A lower bound worked in full for HBOH⁻ with O–H2 at 1.4 Å, (4e, 4o)

The model geometry is planar Cs, with these bond lengths in Å: B–O 1.42; B–H1 1.30; O–H2 0.96. Angles: H1–B–O 102°, H2–O–B 103°. Dihedral: H1–B–O–H2 180°. From there O–H2 is set to 1.4 Å, the pieces moving rigidly. H is the Coulomb Hamiltonian of 4 electrons in the 4 natural orbitals of a ¹A′ CASSCF/def2-SVP solution, with 6 inner orbitals (6 a′) kept full.

Orbitals (Cs labels; main atomic weights; outer means beyond the valence shells):
1 (a″): O 2pπ
2 (a′): σ(O–H2); O 2p 58%, H2 1s 40%
3 (a′): σ*(O–H2); H2 1s 56%, O 2p 38%
4 (a″): partly outer O p

With E_pq = Σ_σ a†_pσ a_qσ, and leaving out the constant energy of the nuclei and inner orbitals, H = Σ h_pq E_pq + ½ Σ (pq|rs)(E_pq E_rs − δ_qr E_ps). The integrals below, rounded to whole millihartrees (mEh), define this finite model, whose lower bounds say nothing about the continuum. Those not related to them by permutation symmetry are zero.
h₁₁ = −1997, h₂₂ = −1893, h₃₃ = −1541, h₄₄ = −931, h₁₄ = 456, h₂₃ = 416
(11|11) = 691, (22|22) = 575, (33|33) = 631, (44|44) = 532, (11|22) = 515, (11|33) = 523, (11|44) = 584, (22|33) = 587, (22|44) = 446, (33|44) = 458
(12|12) = 21, (13|13) = 20, (14|14) = 158, (23|23) = 209, (24|24) = 11, (34|34) = 15
(11|14) = −204, (11|23) = −187, (12|13) = −17, (12|24) = −6, (12|34) = 14, (13|24) = 10, (13|34) = −14, (14|22) = −125, (14|23) = 104, (14|33) = −148, (14|44) = −160, (22|23) = −58, (23|33) = −51, (23|44) = −151, (24|34) = −7

Enclose its lowest singlet energy E by a trial state and a certificate short enough to check.

Energy bounds are rounded outwards (lower ones down, upper ones up), and floors on eigenvalues and the certificate's constant are rounded down. Gaps come from the printed energies.

The determinant Φ with occupations |2200⟩ has E₀ = 2h₁₁ + 2h₂₂ + (11|11) + (22|22) + 4(11|22) − 2(12|12) = −4496. These orthogonal functions have its spin:
E₃₂²Φ/2, with coupling to Φ (23|23) = 209, lies −2h₂₂ + 2h₃₃ − (22|22) + (33|33) − 4(11|22) + 4(11|33) + 2(12|12) − 2(13|13) = 794 above it
E₃₂E₄₁Φ, with squared norm 4 and coupling to Φ −2(13|24) + 4(14|23) = 396
E₄₁²Φ/2, with coupling to Φ (14|14) = 158
E₃₁²E₄₂²Φ/4, with coupling to Φ 0
On Φ and these, H − E₀ has the lower triangle [0; 209, 794; 396, 388, 6322; 158, 0, 388, 1717; 0, 158, 396, 209, 2517]. The coefficients 1, −0.23, −0.04, −0.08, 0.03 give E ≤ −4496 − 82.2397/1.0666 ≤ −4573.10. Full CI, which is numerically exact, gives E ≤ −4574.201, so the correlation energy E₀ − E is 78.201 mEh.

On 4 electrons, H is a sum over pairs of K = (h + h′)/3 + v, where h and h′ act on the pair's two electrons and v is their repulsion. A singlet has on average 3 singlet and 3 triplet pairs. Each costs at least K's lowest eigenvalue for its spin (the D condition). The normalized pair 11 has 2×(−1997)/3 + 691 = −640.3, and 12 has (−1997 − 1893)/3 + 515 ± 21. Here are K's blocks, as rounded lower triangles, each with a floor on its eigenvalues that was proved by exact elimination.
Singlet 11, 14, 22, 23, 33, 44: [−640.3; −73.5, −234.0; 21.0, −8.5, −687.0; −24.0, 24.0, 114.1, −348.7; 20.0, −19.8, 209.0, 124.0, −396.3; 158.0, −11.3, 11.0, −9.9, 15.0, −88.7] ≥ −802.2
Singlet 12, 13, 24, 34: [−760.7; −65.3, −636.3; 21.0, 118.0, −484.3; 114.0, −10.0, −19.3, −351.0] ≥ −825.0
Triplet 12, 13, 24, 34: [−802.7; −31.3, −676.3; −33.0, −90.0, −506.3; −94.0, −18.0, −5.3, −381.0] ≥ −839.7
Triplet 14, 23: [−550.0; 4.0, −766.7] ≥ −766.8
So E ≥ −3×825.0 − 3×839.7 = −4994.1, a gap of 537% of the correlation energy.

Holes give the Q condition. The full shell has the Fock elements F₁₁ = −1997 + 691 + 2×515 − 21 + 2×523 − 20 + 2×584 − 158 = 1739, F₂₂ = −1893 + 575 + 2×515 − 21 + 2×587 − 209 + 2×446 − 11 = 1537, F₃₃ = −1541 + 631 + 2×523 − 20 + 2×587 − 209 + 2×458 − 15 = 1982, F₄₄ = −931 + 532 + 2×584 − 158 + 2×446 − 11 + 2×458 − 15 = 2393, F₁₄ = −434 and F₂₃ = −345, and the energy tr(h + F) = 1289. Its 4 holes have −F for h and the same repulsion, and form 3 singlet and 3 triplet pairs.
Singlet 11, 14, 22, 23, 33, 44: [−468.3; −83.9, −635.3; 21.0, −8.5, −449.7; −24.0, 24.0, 80.6, −377.0; 20.0, −19.8, 209.0, 90.5, −690.3; 158.0, −21.7, 11.0, −9.9, 15.0, −1063.3] ≥ −1103.0
Singlet 12, 13, 24, 34: [−556.0; −89.0, −697.3; 13.7, 118.0, −853.0; 114.0, −17.3, −43.0, −985.3] ≥ −1030.3
Triplet 12, 13, 24, 34: [−598.0; −55.0, −737.3; −25.7, −90.0, −875.0; −94.0, −10.7, −29.0, −1015.3] ≥ −1048.4
Triplet 14, 23: [−951.3; 4.0, −795.0] ≥ −951.5
So E ≥ 1289 − 3×1103.0 − 3×1048.4 = −5165.2, a gap of 756%.

Subtracting squares first does better. Let γ_pq = ⟨E_pq⟩ and Γ_pq,rs = Σ_στ ⟨a†_pσ a†_qτ a_sτ a_rσ⟩ = Γ_qp,sr = Γ_rs,pq in a real state, so that ⟨H⟩ = Σ h_pq γ_pq + ½ Σ (pr|qs) Γ_pq,rs. ‖B‖² is ⟨B†B⟩ summed over any spin components, P†_pq = a†_p↑a†_q↓ + a†_q↑a†_p↓ (one term if p = q), and σ_pq = a†_p σ a_q with Pauli's matrices.
s₁ = ‖E₁₄ + 0.48E₂₃ + 0.21E₃₂ + 0.14E₄₁‖² = 0.0196γ₁₁ + 0.0441γ₂₂ + 0.2304γ₃₃ + γ₄₄ + 1.0196Γ₁₄,₄₁ + 0.2745Γ₂₃,₃₂ + 0.28Γ₁₁,₄₄ + 0.5544Γ₁₂,₄₃ + 1.0188Γ₁₃,₄₂ + 0.2016Γ₂₂,₃₃
s₂ = ‖P†₁₁ + 0.12P†₂₂ + 0.1P†₄₄ + 0.09P†₃₃‖² = 1.0325 − γ₁₁ − 0.0144γ₂₂ − 0.0081γ₃₃ − 0.01γ₄₄ + 0.5Γ₁₁,₁₁ + 0.0072Γ₂₂,₂₂ + 0.00405Γ₃₃,₃₃ + 0.005Γ₄₄,₄₄ + 0.12Γ₁₁,₂₂ + 0.09Γ₁₁,₃₃ + 0.1Γ₁₁,₄₄ + 0.0108Γ₂₂,₃₃ + 0.012Γ₂₂,₄₄ + 0.009Γ₃₃,₄₄
s₃ = ‖P†₁₂ − 0.24P†₁₃ + 0.09P†₃₄‖² = 2.1314 − 1.0576γ₁₁ − γ₂₂ − 0.0657γ₃₃ − 0.0081γ₄₄ + 0.0432γ₁₄ + 0.48γ₂₃ + Γ₁₂,₁₂ + Γ₁₂,₂₁ + 0.0576Γ₁₃,₁₃ + 0.0576Γ₁₃,₃₁ + 0.0081Γ₃₄,₃₄ + 0.0081Γ₃₄,₄₃ − 0.48Γ₁₂,₁₃ − 0.48Γ₁₂,₃₁ + 0.18Γ₁₂,₃₄ + 0.18Γ₁₂,₄₃ − 0.0432Γ₁₃,₃₄ − 0.0432Γ₁₃,₄₃
s₄ = ‖P†₂₂ + 0.31P†₂₃ + 0.23P†₃₃‖² = 1.2451 − 1.0961γ₂₂ − 0.149γ₃₃ − 0.7626γ₂₃ + 0.5Γ₂₂,₂₂ + 0.0961Γ₂₃,₂₃ + 0.0961Γ₂₃,₃₂ + 0.02645Γ₃₃,₃₃ + 0.62Γ₂₂,₂₃ + 0.23Γ₂₂,₃₃ + 0.1426Γ₂₃,₃₃
s₅ = ‖σ₂₂ − 0.63σ₁₄‖² = 3γ₂₂ + 1.1907γ₄₄ − 0.7938Γ₁₄,₁₄ − 0.3969Γ₁₄,₄₁ − 3Γ₂₂,₂₂ + 2.52Γ₁₂,₂₄ + 1.26Γ₁₂,₄₂
s₆ = ‖P†₁₁ − 0.37P†₁₄ + 0.1P†₄₄‖² = 1.2838 − 1.1369γ₁₁ − 0.1469γ₄₄ + 0.814γ₁₄ + 0.5Γ₁₁,₁₁ + 0.1369Γ₁₄,₁₄ + 0.1369Γ₁₄,₄₁ + 0.005Γ₄₄,₄₄ − 0.74Γ₁₁,₁₄ + 0.1Γ₁₁,₄₄ − 0.074Γ₁₄,₄₄
s₇ = ‖E₃₄ − 0.73E₁₃ + 0.7E₂₁ − 0.69E₂₄‖² = 0.49γ₁₁ + 0.5329γ₃₃ + 1.4761γ₄₄ − 0.966γ₁₄ + 0.49Γ₁₂,₂₁ + 0.5329Γ₁₃,₃₁ + 0.4761Γ₂₄,₄₂ + Γ₃₄,₄₃ − 1.022Γ₁₁,₂₃ − 0.966Γ₁₂,₂₄ + 1.4Γ₁₃,₂₄ + 1.0074Γ₁₄,₃₂ − 1.46Γ₁₄,₃₃ − 1.38Γ₂₄,₄₃
s₈ = ‖E₂₃ − 0.52E₁₄ + 0.17E₃₂ + 0.05E₄₁‖² = 0.0025γ₁₁ + 0.0289γ₂₂ + γ₃₃ + 0.2704γ₄₄ + 0.2729Γ₁₄,₄₁ + 1.0289Γ₂₃,₃₂ − 0.052Γ₁₁,₄₄ − 0.0768Γ₁₂,₄₃ − 1.023Γ₁₃,₄₂ + 0.34Γ₂₂,₃₃
s₉ = ‖E₁₃ + 0.77E₃₄ + 0.15E₂₄ + 0.09E₂₁‖² = 0.0081γ₁₁ + γ₃₃ + 0.6154γ₄₄ + 0.027γ₁₄ + 0.0081Γ₁₂,₂₁ + Γ₁₃,₃₁ + 0.0225Γ₂₄,₄₂ + 0.5929Γ₃₄,₄₃ + 0.18Γ₁₁,₂₃ + 0.027Γ₁₂,₂₄ + 0.1386Γ₁₃,₂₄ + 0.3Γ₁₄,₃₂ + 1.54Γ₁₄,₃₃ + 0.231Γ₂₄,₄₃
s₁₀ = ‖P†₁₃ + 0.24P†₁₂ + 0.01P†₃₄‖² = 2.1154 − 1.0576γ₁₁ − 0.0576γ₂₂ − 1.0001γ₃₃ − 0.0001γ₄₄ − 0.02γ₁₄ − 0.48γ₂₃ + 0.0576Γ₁₂,₁₂ + 0.0576Γ₁₂,₂₁ + Γ₁₃,₁₃ + Γ₁₃,₃₁ + 0.0001Γ₃₄,₃₄ + 0.0001Γ₃₄,₄₃ + 0.48Γ₁₂,₁₃ + 0.48Γ₁₂,₃₁ + 0.0048Γ₁₂,₃₄ + 0.0048Γ₁₂,₄₃ + 0.02Γ₁₃,₃₄ + 0.02Γ₁₃,₄₃

In ⟨H⟩ − 348s₁ − 151s₂ − 78.8s₃ − 284.2s₄ − 10.6s₅ − 172.7s₆ − 48s₇ − 93s₈ − 49s₉ − 15s₁₀, these coefficients change:
constant: −1.0325×151 − 2.1314×78.8 − 1.2451×284.2 − 1.2838×172.7 − 2.1154×15 ≥ −931.17
γ₁₁: −1997 − 0.0196×348 + 151 + 1.0576×78.8 + 1.1369×172.7 − 0.49×48 − 0.0025×93 − 0.0081×49 + 1.0576×15 ≈ −1581.42
γ₂₂: −1893 − 0.0441×348 + 0.0144×151 + 78.8 + 1.0961×284.2 − 3×10.6 − 0.0289×93 + 0.0576×15 ≈ −1549.48
γ₃₃: −1541 − 0.2304×348 + 0.0081×151 + 0.0657×78.8 + 0.149×284.2 − 0.5329×48 − 93 − 49 + 1.0001×15 ≈ −1725.01
γ₄₄: −931 − 348 + 0.01×151 + 0.0081×78.8 − 1.1907×10.6 + 0.1469×172.7 − 1.4761×48 − 0.2704×93 − 0.6154×49 + 0.0001×15 ≈ −1390.26
γ₁₄: 912 − 0.0432×78.8 − 0.814×172.7 + 0.966×48 − 0.027×49 + 0.02×15 ≈ 813.36
γ₂₃: 832 − 0.48×78.8 + 0.7626×284.2 + 0.48×15 ≈ 1018.11
Γ₁₁,₁₁: 345.5 − 0.5×151 − 0.5×172.7 = 183.65
Γ₁₂,₁₂: 515 − 78.8 − 0.0576×15 ≈ 435.34
Γ₁₂,₂₁: 21 − 78.8 − 0.49×48 − 0.0081×49 − 0.0576×15 ≈ −82.58
Γ₁₃,₁₃: 523 − 0.0576×78.8 − 15 ≈ 503.46
Γ₁₃,₃₁: 20 − 0.0576×78.8 − 0.5329×48 − 49 − 15 ≈ −74.12
Γ₁₄,₁₄: 584 + 0.7938×10.6 − 0.1369×172.7 ≈ 568.77
Γ₁₄,₄₁: 158 − 1.0196×348 + 0.3969×10.6 − 0.1369×172.7 − 0.2729×93 ≈ −241.64
Γ₂₂,₂₂: 287.5 − 0.0072×151 − 0.5×284.2 + 3×10.6 ≈ 176.11
Γ₂₃,₂₃: 587 − 0.0961×284.2 ≈ 559.69
Γ₂₃,₃₂: 209 − 0.2745×348 − 0.0961×284.2 − 1.0289×93 ≈ −9.53
Γ₂₄,₄₂: 11 − 0.4761×48 − 0.0225×49 ≈ −12.96
Γ₃₃,₃₃: 315.5 − 0.00405×151 − 0.02645×284.2 ≈ 307.37
Γ₃₄,₃₄: 458 − 0.0081×78.8 − 0.0001×15 ≈ 457.36
Γ₃₄,₄₃: 15 − 0.0081×78.8 − 48 − 0.5929×49 − 0.0001×15 ≈ −62.69
Γ₄₄,₄₄: 266 − 0.005×151 − 0.005×172.7 ≈ 264.38
Γ₁₁,₁₄: −408 + 0.74×172.7 ≈ −280.2
Γ₁₁,₂₂: 21 − 0.12×151 = 2.88
Γ₁₁,₂₃: −34 + 1.022×48 − 0.18×49 ≈ 6.24
Γ₁₁,₃₃: 20 − 0.09×151 = 6.41
Γ₁₁,₄₄: 158 − 0.28×348 − 0.1×151 − 0.1×172.7 + 0.052×93 ≈ 33.03
Γ₁₂,₁₃: −374 + 0.48×78.8 − 0.48×15 ≈ −343.38
Γ₁₂,₂₄: −12 − 2.52×10.6 + 0.966×48 − 0.027×49 ≈ 6.33
Γ₁₂,₃₁: −34 + 0.48×78.8 − 0.48×15 ≈ −3.38
Γ₁₂,₃₄: 20 − 0.18×78.8 − 0.0048×15 ≈ 5.74
Γ₁₂,₄₂: −250 − 1.26×10.6 ≈ −263.36
Γ₁₂,₄₃: 208 − 0.5544×348 − 0.18×78.8 + 0.0768×93 − 0.0048×15 ≈ 7.96
Γ₁₃,₂₄: 28 − 1.4×48 − 0.1386×49 ≈ −45.99
Γ₁₃,₃₄: −28 + 0.0432×78.8 − 0.02×15 ≈ −24.9
Γ₁₃,₄₂: 208 − 1.0188×348 + 1.023×93 ≈ −51.4
Γ₁₃,₄₃: −296 + 0.0432×78.8 − 0.02×15 ≈ −292.9
Γ₁₄,₃₂: 20 − 1.0074×48 − 0.3×49 ≈ −43.06
Γ₁₄,₃₃: −28 + 1.46×48 − 1.54×49 = −33.38
Γ₁₄,₄₄: −320 + 0.074×172.7 ≈ −307.22
Γ₂₂,₂₃: −116 − 0.62×284.2 ≈ −292.2
Γ₂₂,₃₃: 209 − 0.2016×348 − 0.0108×151 − 0.23×284.2 − 0.34×93 ≈ 40.23
Γ₂₂,₄₄: 11 − 0.012×151 ≈ 9.19
Γ₂₃,₃₃: −102 − 0.1426×284.2 ≈ −142.53
Γ₂₄,₄₃: −14 + 1.38×48 − 0.231×49 ≈ 40.92
Γ₃₃,₄₄: 15 − 0.009×151 ≈ 13.64
Sharing each, unrounded, among its equal moments gives new integrals, and a new K.
Singlet 11, 14, 22, 23, 33, 44: [−686.98; −6.42, −663.42; 2.88, −8.49, −680.76; 4.41, −7.53, 33.35, −541.34; 6.41, −23.60, 40.23, 139.19, −535.26; 33.03, −25.53, 9.19, −9.90, 13.64, −398.07] ≥ −691.98
Singlet 12, 13, 24, 34: [−690.88; −3.69, −672.80; 7.05, −48.70, −546.87; 6.85, −23.34, 39.14, −643.75] ≥ −691.93
Triplet 12, 13, 24, 34: [−525.72; −0.32, −524.57; −0.72, 2.71, −520.96; −1.11, −1.56, −1.78, −518.37] ≥ −526.13
Triplet 14, 23: [−180.15; 35.53, −522.28] ≥ −525.94
So E ≥ −931.17 − 3×691.98 − 3×526.13 = −4585.50, a gap of 14%, and with the short trial state −4585.50 ≤ E ≤ −4573.10.

What each square buys, with the weights optimized afresh each time:
square | E ≥ with those up to it | E ≥ with all but it
s₁ | −4858 | −4758.4
s₂ | −4776 | −4628.1
s₃ | −4723.8 | −4651.7
s₄ | −4687.8 | −4686.4
s₅ | −4670.3 | −4629.1
s₆ | −4634.5 | −4651.0
s₇ | −4613.3 | −4614.9
s₈ | −4602.0 | −4613.3
s₉ | −4592.2 | −4598.5
s₁₀ | −4585.3 | −4592.2

A semidefinite program over all squares of aa, a†a† and a†a (DQG) certifies −4576.55 (a gap of 3.0%, in 0.03 s). Adding T1 and T2′, the sums of two squares of cubic operators whose three-electron terms cancel, gives −4574.271 (a gap of 0.090%, in 0.07 s).